Certifying the spin gap of a square antiprism in the attractive Hubbard model

The eight sites have one orbital each, and the 16 bonds are 1–2–…–8, 1–3, 1–7, 1–8, 2–4, 2–8, 3–5, 4–6, 5–7 and 6–8. The Hamiltonian is H = −Σ tᵢⱼhᵢⱼ + U Σ nᵢ↑nᵢ↓, where hᵢⱼ = Σσ (c†ᵢσ cⱼσ + h.c.) hops along a bond. The hopping tᵢⱼ is −1.5 on 1–3, 1–7, 2–4, 2–8, 3–5, 4–6, 5–7 and 6–8, and −1 on the other bonds, with U = −2.

For eight electrons in this finite lattice model, E(S) is the lowest energy with total spin S. Which spin lies lowest, and by how much?

Bounds are rounded outwards (lower ones down, upper ones up). Gaps and percentages come from the rounded numbers.

The one-electron levels are −3 (twice), −1.414 (twice), 1, 1.414 (twice) and 5, so eight free electrons close a shell below a gap of 2.414. Lieb's theorem for attraction gives a singlet ground state, but not the size of the gap. The table has the first four of the five possible spins.

S | multiplets | free electrons | E(S) ≤ (numerical eigenvector)
0 | 1,764 | −17.66 | −21.960
1 | 2,352 | −15.24 | −19.267
2 | 720 | −12.41 | −15.578
3 | 63 | −8.00 | −9.798

The trial states suggest Δ = E(1) − E(0) ≈ 2.693, but a positive lower bound on Δ needs a lower bound on E(1) above −21.960. We minimize ⟨H⟩ over moments for which ⟨A†B⟩ is a positive semidefinite matrix, and verify the dual solution in interval arithmetic. The sector enters as ⟨A†Z⟩ = 0 for Z = Σnᵢ − 8 and the total Sᶻ − S and S⁺, which annihilate a multiplet's top state. Moments are averaged over the 16 permutations of the sites that preserve H. Rung 0 draws A and B from 1, cᵢσ, nᵢ, nᵢ↑nᵢ↓, cᵢ↑cᵢ↓ and the spins Sᵢ, and each later rung adds a family, all together with adjoints, spin-rotated images and i ↔ j.

rung | added | moments | seconds | E(0) ≥ | E(1) ≥ | Δ ≥ | Δ ≤
0 | – | 26 and 43 | 0.06 | −25.657 | −21.243 | 0.717 | 6.390
1 | nᵢ↓cᵢ↑ on the 8 sites | 34 and 59 | 0.06 | −22.219 | −20.080 | 1.880 | 2.952
2 | c†ⱼ↓cᵢ↑cᵢ↓ on the 16 bonds | 92 and 173 | 0.2 | −22.177 | −19.958 | 2.002 | 2.910
3 | nᵢcⱼ↑ on the 16 bonds | 178 and 342 | 0.5 | −22.068 | −19.622 | 2.338 | 2.801
4 | c†c and cc on all 28 pairs (the D, Q and G conditions) | 244 and 513 | 1.5 | −22.024 | −19.373 | 2.587 | 2.757
5 | c†ₖ↓cᵢ↑cᵢ↓ on the 12 pairs i, k two bonds apart | 309 and 645 | 2.0 | −21.988 | −19.345 | 2.615 | 2.721
6 | nᵢcₖ↑ on the 12 pairs i, k two bonds apart | 333 and 698 | 3.6 | −21.979 | −19.338 | 2.622 | 2.712
7 | Sᶻᵢcⱼ↑ + S⁻ᵢcⱼ↓ on the 16 bonds | 474 and 1014 | 8.1 | −21.969 | −19.321 | 2.639 | 2.702

Rung 0 is the first to prove Δ > 0, and the last bracket is 2.3% as wide as the expected gap. For the other spins, rung 0 without the condition on S⁺ gives E(S) ≥ −16.415 for all S ≥ 2. So the ground state is a singlet, and these bounds put every other spin at least 2.639 higher. Here the sectors are small enough for verified Cholesky factorizations of H − E. With the numerical eigenvectors they give −21.9606 ≤ E(0) ≤ −21.9605 and −19.2678 ≤ E(1) ≤ −19.2677, so 2.6927 ≤ Δ ≤ 2.6929. The differences of each rung's two lower bounds, 2.139, 2.219, 2.446, 2.651, 2.643, 2.641 and 2.648 from rung 1 on, are only estimates. At rung 7, a rotation-invariant mixture with only ⟨S²⟩ ≥ 2 has 474 moments and gives E(1) ≥ −20.319, a loss of 0.998. Keeping Sᶻ = 1 but dropping the condition on S⁺ gives −19.321, with no loss at these digits.

Some uncertified moments at rung 7, beside the symmetry-averaged trial states', are:

moment | S = 0, optimum | S = 0, trial | S = 1, optimum | S = 1, trial
⟨Sᶻ₁⟩ | 0.000 | 0.000 | 0.125 | 0.125
⟨h₁₂⟩ | −0.693 | −0.694 | −0.716 | −0.760
⟨h₁₃⟩ | −0.982 | −0.983 | −0.762 | −0.741
electrons per orbital at −3.000 | 1.984 | 1.984 | 1.973 | 1.978
electrons per orbital at −1.414 | 1.970 | 1.972 | 1.493 | 1.495
electrons per orbital at 1.000 | 0.032 | 0.030 | 0.885 | 0.980
electrons per orbital at 1.414 | 0.026 | 0.024 | 0.085 | 0.032

For other values of U the first rungs give these lower bounds on Δ.

U | E(0) ≤ | E(1) ≤ | difference | rung 1 | rung 2 | rung 3 | rung 4 | rung 5 | rung 6 | rung 7
−8 | −38.895 | −34.309 | 4.586 | 2.455 | 2.779 | 3.660 | 3.866 | 3.986 | 4.052 | 4.093
1 | −15.729 | −13.438 | 2.291 | 1.907 | 1.946 | 2.026 | 2.261 | 2.269 | 2.272 | 2.278
2 | −13.943 | −11.776 | 2.167 | 1.301 | 1.366 | 1.512 | 2.011 | 2.034 | 2.038 | 2.073
4 | −10.784 | −8.966 | 1.818 | 0.117 | 0.209 | 0.464 | 1.182 | 1.211 | 1.215 | 1.376
8 | −6.255 | −5.644 | 0.611 | −1.575 | −1.482 | −1.084 | −0.495 | −0.458 | −0.449 | −0.027
16 | −3.566 | −3.153 | 0.413 | −1.237 | −1.179 | −0.791 | −0.472 | −0.439 | −0.422 | 0.066